A one-dimensional mixture of one Bose gas and one Fermi gas with contact repulsion

Spinless particles fill an infinite line, with ħ = 1, total density 1 and pair potentials λc δ(x − x′). We bound the ground-state energy per particle, E, at λ = 0.02, 0.1, 1 and 2.

Species | Density | Mass | c with A | c with B
A (boson) | 0.2 | 1 | 5 | 1
B (fermion) | 0.8 | 2 | 1 | –

Bounds on E and e(γ) are rounded outwards (lower ones down, upper ones up). Gaps come from the printed numbers.

A Lieb–Liniger gas of density n, inverse mass μ and coupling g has the energy density μn³e(γ)/2, with γ = g/(μn). Here e rises from γ at weak coupling to π²/3, and is enclosed from its integral equation, at the unrounded γ. The lowest state of any symmetry is bosonic, so this is a lower bound for any set of species that share μ and g. Split H into such pieces, where the μ's of those that hold a species add to at most its 1/mass, and the g's of those that hold a pair to at most its λc. The pieces' energies add to a lower bound. Like fermions never meet, so their coupling counts as ∞.

λ | Piece | n | μ | g | γ | e(γ) ≥ | Energy
0.02 | AB | 1 | 0.0019 | 0.02 | 10.5 | 2.34665 | 0.0022293
0.02 | A | 0.2 | 0.9981 | 0.08 | 0.401 | 0.303406 | 0.0012113
0.02 | B | 0.8 | 0.4981 | ∞ | ∞ | 3.28986 | 0.4195019
So E ≥ 0.42294.
0.1 | AB | 1 | 0.0089 | 0.1 | 11.2 | 2.3911 | 0.01064
0.1 | A | 0.2 | 0.9911 | 0.4 | 2.02 | 1.0565 | 0.00419
0.1 | B | 0.8 | 0.4911 | ∞ | ∞ | 3.2898 | 0.41360
So E ≥ 0.4284.
1 | AB | 1 | 0.089 | 1 | 11.2 | 2.391 | 0.1064
1 | A | 0.2 | 0.911 | 4 | 22.0 | 2.767 | 0.0101
1 | B | 0.8 | 0.411 | ∞ | ∞ | 3.289 | 0.3461
So E ≥ 0.462.
2 | AB | 1 | 0.18 | 2 | 11.1 | 2.383 | 0.2145
2 | A | 0.2 | 0.82 | 8 | 48.8 | 3.036 | 0.0100
2 | B | 0.8 | 0.32 | ∞ | ∞ | 3.289 | 0.2694
So E ≥ 0.493.

From above, a group of species shares one Lieb–Liniger wavefunction, with μ averaged over its particles and g over its pairs. Groups that overlap are independent, and add the mean field λc n n′ for each two of their species.

λ | Group | n | μ | g | γ | e(γ) ≤ | Energy
0.02 | A | 0.2 | 1 | 0.1 | 0.500 | 0.365992 | 0.0014640
0.02 | B | 0.8 | 0.5 | ∞ | ∞ | 3.28987 | 0.4211034
Mean field adds 0.0032000, so E ≤ 0.42577.
0.1 | A | 0.2 | 1 | 0.5 | 2.50 | 1.212 | 0.00485
0.1 | B | 0.8 | 0.5 | ∞ | ∞ | 3.290 | 0.42112
Mean field adds 0.01600, so E ≤ 0.4420.
1 | A | 0.2 | 1 | 5 | 25.0 | 2.824 | 0.0113
1 | B | 0.8 | 0.5 | ∞ | ∞ | 3.290 | 0.4211
Mean field adds 0.1600, so E ≤ 0.593.
2 | A | 0.2 | 1 | 10 | 50.0 | 3.043 | 0.0122
2 | B | 0.8 | 0.5 | ∞ | ∞ | 3.290 | 0.4211
Mean field adds 0.3200, so E ≤ 0.754.

Method | λ = 0.02 | λ = 0.1 | λ = 1 | λ = 2
E ≥, pieces of one species (0.02 s per λ) | 0.42256 | 0.4259 | 0.432 | 0.433
E ≥, pieces of up to two species (0.03 s) | 0.42294 | 0.4284 | 0.462 | 0.493
E ≤, all independent | 0.42577 | 0.4420 | 0.593 | 0.754
E ≤, one group | 0.98697 | 0.9870 | 0.987 | 0.987
E ≤, all apart | 0.50398 | 0.5989 | 0.834 | 0.888
E ≤, best grouping | 0.42577 | 0.4420 | 0.593 | 0.754
best gap/upper bound | 0.66% | 3.1% | 22% | 35%